Pairing of 19 active spin-½ atoms in shells of a 2:1 prolate trap: quasi-spin bounds

Above three frozen levels, the model keeps four levels at ε = 0, 1, 2, 3 (in model units), with room for 3, 6, 6, 10 time-reversed pairs. Of the 19 spin-½ atoms, one in level 2 stays unpaired (seniority 1), and its fixed energy 1 is left out. With p_j pairs in level j, and S₊ = Σ S_j₊ creating a pair in any state,
H = 2 p₂ + 4 p₃ + 6 p₄ − G S₊S₋, G = 0.06.
Bound the lowest energy E in this sector.

Bounds are rounded outwards (lower ones down, upper ones up), and the terms that go into them to the safe side. Gaps come from the printed numbers, unless stated otherwise.

Blocking leaves Ω = 3, 5, 6, 10 places for 9 pairs. The levels are quasi-spins 3/2, 5/2, 3, 5, with S_j₊S_j₋ = p_j(Ω_j − p_j + 1). The Fermi sea p = (3, 5, 1, 0) gives E ≤ 14 − 0.06·(3·1 + 5·1 + 1·6) = 13.16. The total quasi-spin is ≤ 12, so its Casimir gives S₊S₋ ≤ 9·16 = 144 and E ≥ 14 − 0.06·144 = 5.36. The state φ that attains 144 fills each level to 3/8, and has energy (3/8)·94 − 8.64 ≤ 26.610.

Schur complement. The state φ draws 9 of 24 places without replacement, so its energy variance is (9·15/23)·[476/24 − (94/24)²] ≤ 26.3723. Orthogonal to φ the quasi-spin is ≤ 11, so S₊S₋ ≤ 8·15 and H ≥ 14 − 0.06·120 = 6.8. The lower root of (26.61 − E)(6.8 − E) = 26.3723 gives E ≥ 5.547.

Two-level pieces. Write H as a sum of three pieces, each with one step of the spectrum and a share of G, so that E is at least the sum of their minima. With q pairs above level k, a piece is tridiagonal in q, for two quasi-spins that Perron–Frobenius makes maximal.
k | piece | quasi-spins | q | lowest ≥
1 | 2 q − 0.0006 S₊S₋ | 3/2, 21/2 | 6 to 9 | 11.9405
2 | 2 q − 0.0486 S₊S₋ | 4, 8 | 1 to 9 | 0.2568
3 | 2 q − 0.0108 S₊S₋ | 7, 5 | 0 to 9 | −0.6169
Piece 1 has diagonal (11.9406, 13.9346, 15.931, 17.9298) and off-diagonal −0.0006·(√315, √448, √351). Shifted by −11.9405, its pivots are 0.000100, 0.860, 3.99, 6.0 > 0.
Summing all three, E ≥ 11.580.

Barta. No off-diagonal element of H is positive, so E is at least the least local energy Hψ/ψ of any ψ > 0. With the amplitude Π x_j^p_j on each placement of the 9 pairs, Hψ/ψ = Σ 2ε_j p_j − G[9 + (Σ p_j/x_j)(Σ (Ω_j − p_j) x_j)]. For x = 1, 0.825, 0.173, 0.107, the five lowest of the 134 fillings p and the highest are
(3, 0, 6, 0): 24 − 0.06·(9 + 37.6821·5.195) ≥ 11.714
(0, 0, 0, 9): 54 − 0.06·(9 + 84.1122·8.27) ≥ 11.723
(3, 5, 1, 0): 14 − 0.06·(9 + 14.841·1.935) ≥ 11.736
(0, 0, 1, 8): 52 − 0.06·(9 + 80.5468·8.204) ≥ 11.811
(0, 0, 6, 3): 42 − 0.06·(9 + 62.7195·7.874) ≥ 11.828
(0, 5, 0, 4): 34 − 0.06·(9 + 43.4438·4.68) ≥ 21.260
So E ≥ 11.714.

Pair vibrations (RPA). Close the lowest two levels, with eight pairs and energy 10. Let b = S_j₋/√Ω_j above and S_j₊/√Ω_j below. Then b†b is at most the number of excitations and [b, b†] ≤ 1, so Bogoliubov's sum of squares for true bosons, if stable, still bounds H from below. The modes solve
3/z + 5/(z − 2) + 6/(4 − z) + 10/(6 − z) = 1/0.06.
At z = 3.2622 the left side is at most 0.9197 + 3.9614 + 8.1323 + 3.6526 < 1/0.06, so this chemical potential is stable, and the roots below that are ≤ 0.186 and 2.6047. Their shifts from the closed levels give the zero-point energy, and the extra pair counts at the chemical potential, so E ≥ 10 + 3.2622 − (0.186 − 0) − (2.6047 − 2) ≥ 12.471.

The projected BCS state (S₁₊ + 0.49 S₂₊ + 0.056 S₃₊ + 0.015 S₄₊)⁹|blocked⟩/9! has a squared norm of about 2.07×10⁻⁵, the t⁹ coefficient of (1 + t)³ (1 + 0.2401 t)⁵ (1 + 0.003136 t)⁶ (1 + 0.000225 t)¹⁰. It has ⟨p⟩ ≈ 2.98, 4.83, 1.06, 0.134 and, from unrounded values, Σ 2ε_j⟨p_j⟩ ≤ 14.70945 and ⟨S₊S₋⟩ ≥ 33.00457, so E ≤ 14.70945 − 0.06·33.00457 ≤ 12.7292. Barta's least and greatest local energies Hψ/ψ for a converged ψ > 0 (134 components, 20 ms) give 12.6997 ≤ E ≤ 12.6998, with ⟨p⟩ ≈ 2.97, 4.83, 1.07, 0.134. That upper bound is a gain of 0.4602 on the sea, of which this projected state misses 6.4%.

The column G = 0.06 gives the gap from each lower bound above to 12.6998, as a share of that gain. The other two use their own gains, and retuned, unrounded bounds.
method | G = 0.015 | G = 0.06 | G = 0.24 | time
Casimir | 9699% | 1595% | 114% | <1 ms
Schur | 13890% | 1554% | 85% | <1 ms
two-level pieces | 815% | 243% | 14% | 50 ms
Barta | 583% | 214% | 12% | 40 ms
bosons | 10% | 50% | 63% | 50 ms